Is there a gap in a qutrit chain with the moves 01 ↔ 20 and 21 ↔ 22?

Each site of an infinite chain has the states |0⟩, |1⟩, |2⟩, and H = Σhᵢ, where hᵢ acts on 2 consecutive sites as P₁ + P₂, with orthogonal projectors on
P₁: |01⟩ − |20⟩
P₂: 2|21⟩ + |22⟩
Bound Δ, the infimum of the positive spectrum over all finite defects and domain walls between zero-energy states.

All bounds are rounded outwards (lower ones down, upper ones up). The percentage width comes from the printed bounds, as does the percentage after “at least”, which is rounded down.

The moves conserve the count N(1) + N(2). Up to period 3, the repeating patterns on which no term acts are 0 and 1.

Upper bounds. H maps a finite defect in such patterns only to other shapes and positions of it, and any positive level among these is at least Δ. A search of hundreds of defects for low levels gave these examples:
- …000 1 000… and …000 2 000… form a closed class, which stays in place. On it 2H = [[1,−1], [−1,1]]. Here there is 1 zero mode, and the next level is 1.
- …000 11 000…, …000 201 000…, …000 22 000… and …000 21 000… form a closed class, which stays in place. On it 10H = [[5,−5,0,0], [−5,10,−5,0], [0,−5,7,4], [0,0,4,8]]. Here there is 1 zero mode, and the next level is (10 − √35)/10 ≤ 0.4084.
- …000 11111 000… belongs to a closed class of 32 shapes, which stays in place. Here there is 1 zero mode, and the next level is at most 0.1081.
- …000 111… reaches more than 1000 shapes. Keeping 3, 10, 40, 200, 1000 of them, always adding the narrowest neighbour (widths up to 3, 5, 7, 9, 11), and minimizing ⟨H²⟩/⟨H⟩, which ignores zero modes, gives Δ ≤ 0.294, 0.139, 0.0764, 0.0465, 0.0333.

On 3 sites, h₁+h₂ splits the strings on which it acts into connected classes:
001 020 (and 5 more with this spectrum): [[1,−1], [−1,1]]/2, eigenvalues 0, 1
011 201 210 220: [[5,−5,0,0], [−5,10,0,−5], [0,0,8,4], [0,−5,4,7]]/10, characteristic polynomial x(x − 1)(20x² − 40x + 13), eigenvalues 0, (10 − √35)/10, 1, (10 + √35)/10
211 212 221 222: [[4,0,2,0], [0,4,0,2], [2,0,5,2], [0,2,2,2]]/5, characteristic polynomial x(x − 1)(5x² − 10x + 4), eigenvalues 0, (5 − √5)/5, 1, (5 + √5)/5

Lower bounds. Let εₘ be the least nonzero level of m consecutive terms with open ends. Terms more than 1 apart commute, so their products are ≥ 0, and ‖h‖ ≤ 1. Squaring the block and adding its translates, as Knabe did, then gives Δ ≥ (mεₘ − 1)/(m − 1), which no length below makes positive. More flexibly, a semidefinite program makes Σᵢⱼhᵢhⱼ/(m − |i − j|) − γΣhᵢ/m + Y⊗1 − 1⊗Y ≥ 0 on the block, where Y acts on the excited states of m − 1 terms, within each class of strings that they connect. Over all translates Y cancels and only distant products are missing, so H² ≥ γH and Δ ≥ γ.
m | largest matrix | εₘ ≥ | in the class of | unknowns in Y | γ | seconds
2 | 4 | 0.4083 | 011 | 2 | fails (≈ −0.11) | 0.02
3 | 8 | 0.2311 | 0111 | 18 | fails (≈ −0.0076) | 0.04
4 | 16 | 0.1516 | 01111 | 116 | 0.00243 | 0.3
5 | 32 | 0.1080 | 011111 | 660 | 0.00445 | 1
6 | 64 | 0.0814 | 0111111 | 3542 | 0.00493 | 20
7 | 128 | 0.0640 | 01111111 | – | not run | 0.5
8 | 256 | 0.0519 | 011111111 | – | not run | 2

What mattered at m = 5. Each version of that inequality is limited by a worst block state (uncertified), whose products at distance 0, 1, … add up to about the best γ, in units of its energy. With Y = 0 it has 9, 26, 33, 24, 8% of its energy on successive terms, whereas Y forces equal shares.
version | % of its energy in the leading parts of h | products by distance | γ
Y = 0 | P₁: 93, P₂: 7 | 1.000, −1.142, 0.038, 0.002, 0.0001 | none
no products beyond distance 1 | P₁: 87, P₂: 13 | 1.000, −1.060 | none
full | P₁: 94, P₂: 6 | 1.0000, −1.0319, 0.0326, 0.0030, 0.0007 | 0.00445

So 0.00493 ≤ Δ ≤ 0.0333, a width of 85% of the upper bound. The level ε₈ exceeds Δ by at least 55%.